Weighted Anderson clusters for a spin-½ Heisenberg strip with one site, one triangle and five squares per cell

Each site n ∈ ℤ has a spin Sₙ of length ½ (ħ = 1), and

H = Σₙ [Sₙ·Sₙ₊₂ + 1.5 (Sₙ·Sₙ₊₃ + Sₙ·Sₙ₊₄)].

Bound the ground-state energy per site, e, by sharing each coupling among its copies in a finite cluster, equally and then optimally.

Gaps come from the printed, rounded bounds.

If the translates of K add up to H, then e is at least K's lowest level. All bounds are verified and rounded outwards. On S₁…S₅, equal shares give

K = (1/3) (S₁·S₃ + S₂·S₄ + S₃·S₅) + (3/4) (S₁·S₄ + S₂·S₅) + (3/2) S₁·S₅.

The sectors of K begin at −(3 + √14)/4 ≈ −1.6854 for total spin ½ (5 multiplets), −1.140 for 3/2 (4) and 1 for 5/2 (1). So e ≥ −1.686.

The lowest multiplet has ⟨S₁·S₃⟩ = −0.02, ⟨S₂·S₄⟩ = −0.56 and ⟨S₃·S₅⟩ = −0.02. To first order, moving part of a positive coupling to a copy with a higher mean raises the level. Optimizing and rounding gives

K = 0.75 S₁·S₃ − 0.5 S₂·S₄ + 0.75 S₃·S₅ + 0.75 S₁·S₄ + 0.75 S₂·S₅ + 1.5 S₁·S₅.

The sectors of K begin at −1.427 for total spin ½, −1.308 for 3/2 and 1 for 5/2. The lowest is a root of 64λ³ + 112λ² + 19λ − 15. So e ≥ −1.427. This cluster's −1.426 in the table below uses the shares before rounding.

Matrix-product states of bond dimension χ give e ≤ −0.762 (χ = 2), −0.885 (χ = 4), −0.950 (χ = 8), −0.991 (χ = 16), −1.007 (χ = 32) and −1.011 (χ = 48). For 9 of the 10 clusters tried, picked by their results, the table has the lower bound with equal shares, that level's total spin, and the bound with optimized shares. A gap is the distance to −1.011 as a fraction of |e| ≈ 1.011.

cluster | states | equal shares | total spin | gap | optimized | gap | time
S₁…S₅ | 32 | −1.686 | ½ | 67% | −1.426 | 41% | 0.02 s
S₁…S₆ | 64 | −1.517 | 0 | 50% | −1.426 | 41% | 0.02 s
S₁…S₇ | 128 | −1.324 | ½ | 31% | −1.294 | 28% | 0.04 s
S₁…S₈ | 256 | −1.354 | 0 | 34% | −1.280 | 27% | 0.1 s
S₁…S₉ | 512 | −1.255 | ½ | 24% | −1.129 | 12% | 0.4 s
S₁…S₁₀ | 1024 | −1.181 | 1 | 17% | −1.115 | 10% | 0.8 s
S₁…S₁₁ | 2048 | −1.169 | ½ | 16% | −1.102 | 9.0% | 0.9 s
S₁…S₁₂ | 4096 | −1.166 | 0 | 15% | −1.098 | 8.6% | 4 s
S₁…S₁₃ | 8192 | −1.135 | ½ | 12% | −1.095 | 8.3% | 14 s

So −1.095 ≤ e ≤ −1.011. The lower bound comes from the row S₁…S₁₃, whose shares are listed below. Optimized, S₁…S₉ already beats the −1.135 of 13 spins with equal shares. On S₁…S₁₁ optimizing gains 0.067. With the rest kept equal, reweighting Sₙ·Sₙ₊₂ alone recovers 72% of the unrounded gain; Sₙ·Sₙ₊₃ and Sₙ·Sₙ₊₄ alone, 68% (separate gains need not add up).

On S₁…S₁₃, the rounded shares below, listed from left to right, prove e ≥ −1.095. At the optimum, some state of the lowest level gives all copies of a term one mean. The means are uncertified.

term | copies' means at equal shares | new shares | common mean at the optimum | trial state
Sₙ·Sₙ₊₂ | −0.16, −0.15, −0.01, 0.01, −0.08, −0.14, −0.08, 0.01, −0.01, −0.15, −0.16 | 0.05, 0.04, 0.09, 0.12, 0.14, 0.12, 0.14, 0.12, 0.09, 0.04, 0.05 | −0.078 | −0.092
Sₙ·Sₙ₊₃ | −0.49, −0.36, −0.25, −0.25, −0.33, −0.33, −0.25, −0.25, −0.36, −0.49 | 0.03, 0.15, 0.16, 0.14, 0.27, 0.27, 0.14, 0.16, 0.15, 0.03 | −0.341 | −0.337
Sₙ·Sₙ₊₄ | −0.36, −0.41, −0.40, −0.33, −0.28, −0.33, −0.40, −0.41, −0.36 | 0.13, 0.15, 0.14, 0.18, 0.3, 0.18, 0.14, 0.15, 0.13 | −0.337 | −0.276

Periodic rings have the uncertified energies per site −1.0875 for 14 sites (inside [−1.095, −1.011]), −1.0119 for 15 (inside) and −0.9933 for 16 (above).

With coupling J on Sₙ·Sₙ₊₃ and Sₙ·Sₙ₊₄, the cluster S₁…S₅ has these rounded best shares. The upper bounds use χ ≤ 16.

J | equal-share bound | shares of Sₙ·Sₙ₊₂ | Sₙ·Sₙ₊₃ | e ≥ | e ≤
0.375 | −0.588 | 0.4, 0.2, 0.4 | 0.1875, 0.1875 | −0.528 | −0.411
0.75 | −0.948 | 0.5, 0, 0.5 | 0.375, 0.375 | −0.819 | −0.562
2.25 | −2.431 | 1, −1, 1 | 1.125, 1.125 | −2.071 | −1.443
3 | −3.178 | 1, −1, 1 | 1.5, 1.5 | −2.684 | −1.901